Four spin-½ fermions in a triple well, in one dimension

Four spin-½ fermions (ħ = m = 1) move in the continuum on the whole line, in the potential v(x) = −5 exp(−(x + 2)²) − 5 exp(−x²) − 5 exp(−(x − 2)²). They have the Gaussian repulsion w(r) = 2 exp(−4r²). E is the lowest singlet, and E′ the lowest triplet.

Bounds, including those on v, orbital energies and Onsager's cost, are rounded outwards (lower ones down, upper ones up). Gaps come from the printed numbers.

Cutting the line at ±6 with Neumann conditions can only lower E, and v ≥ −0.001 outside. With one, two, three or four particles out there, their repulsion dropped and the rest bounded as below, the energy is at least −12.195 − 0.001 = −12.196, −8.431 − 2 × 0.001 = −8.433, −4.349 − 3 × 0.001 = −4.352 or −4 × 0.001 = −0.004. So a lower bound for |x| < 6 holds on the whole line, up to −12.196.

Inside the cuts, orbitals 1 to 6 have energies of at least −4.349, −3.967, −3.596, −2.307, −1.437, −0.556. Dropping w gives E ≥ −2 × 4.349 − 2 × 3.967 = −16.632.

Onsager: w is positive definite, so the four particles with countercharges 0.6, 0.6 and 0.6 at −2, 0 and 2 have energy ≥ 0, self-terms included. In place of their repulsion, v gains 0.6w(|x + 2|) + 0.6w(|x|) + 0.6w(|x − 2|), at a cost of ½(4 + 0.6² + 0.6² + 0.6²)w(0) + 0.72w(2) + 0.36w(4) ≤ 5.081. The new levels inside the cuts give E ≥ −2 × 3.762 − 2 × 3.360 − 5.081 = −19.325, worse than dropping w.

A preliminary trial state gives E ≤ −15.49. Bazley's inequality w ≥ P[P(w + c)⁻¹P]⁻¹P − c holds for any projection P and shift c > 0. If P keeps the orbital products with energy under the cutoff −15.49 + 6c, all others stay at or above −15.49, and a finite matrix gives the bound. Projected singly, the pairs in the orbitals (1,1,2,2), even or odd under exchange, would trade means for harmonic means:
pair | number | ⟨w⟩ | 1/⟨1/(w + 0.2)⟩ − 0.2
(1,1) even | 1 | 0.455 | 0.106
(1,2) odd | 3 | 0.214 − 0.195 ≈ 0.019 | 0.006
(1,2) even | 1 | 0.214 + 0.195 ≈ 0.409 | 0.092
(2,2) even | 1 | 0.422 | 0.087
First order is about −16.632 + 0.455 + 3 × 0.019 + 0.409 + 0.422 ≈ −15.289. The cutoff −14.29 keeps nine singlets and gives −16.129. The best trial state's main configurations in the first eight orbitals have these uncertified weights.
orbitals | energy | in that matrix's lowest state | in the best trial state
(1,1,2,2) | −2 × 4.349 − 2 × 3.967 = −16.632 | 0.9760 | 0.8914
(1,1,3,3) | −2 × 4.349 − 2 × 3.596 = −15.890 | 0.0191 | 0.0639
(2,2,3,3) | −2 × 3.967 − 2 × 3.596 = −15.126 | 0.0045 | 0.0143
(1,2,3,4) | −4.349 − 3.967 − 3.596 − 2.307 = −14.219 | left out | 0.0056
(1,1,2,4) | −2 × 4.349 − 3.967 − 2.307 = −14.972 | 0.0003 | 0.0043
(1,2,3,6) | −4.349 − 3.967 − 3.596 − 0.556 = −12.468 | left out | 0.0025
(2,2,4,4) | −2 × 3.967 − 2 × 2.307 = −12.548 | left out | 0.0025
all others | – | 0.0001 | 0.0155

Rayleigh–Ritz with walls at ±6 gives upper bounds, and gaps are relative to w's effect, 1.11.
c | cutoff | Neumann states | lower | upper | gap | time
0.2 | −14.29 | 9 | −16.13 | −15.41 | 65% | 40 ms
0.5 | −12.49 | 31 | −15.85 | −15.45 | 36% | 50 ms
1 | −9.49 | 152 | −15.66 | −15.50 | 14% | 0.13 s
2 | −3.49 | 1111 | −15.557 | −15.522 | 3.2% | 1.2 s
So −15.557 ≤ E ≤ −15.522. The trial state has ⟨Σw⟩ ≈ 0.924 and largest natural occupations 1.946, 1.850, 0.171, 0.020, with 1.28, 1.44 and 1.28 particles nearest to x = −2, 0 and 2.

The same method encloses the other states.
state | bound without w (inside the cuts) | main orbitals and weight | lower | upper | minus E
lowest triplet | −16.261 | (1,1,2,3), 97% | −15.357 | −15.321 | [0.165, 0.236]
lowest quintet | −14.219 | (1,2,3,4), over 99% | −13.926 | −13.914 | [1.596, 1.643]
The ratio of the quintet's excitation energy to the triplet's lies in [6.7, 10.0].

Other repulsions give:
w | E | E′ − E (≥ 0 by Lieb–Mattis)
0.2 exp(−4r²) | [−16.5012, −16.4995] | [0.3420, 0.3452]
0.5 exp(−4r²) | [−16.3208, −16.3123] | [0.3003, 0.3163]
exp(−4r²) | [−16.050, −16.023] | [0.237, 0.288]
3 exp(−4r²) | [−15.20, −15.08] | [0, 0.31]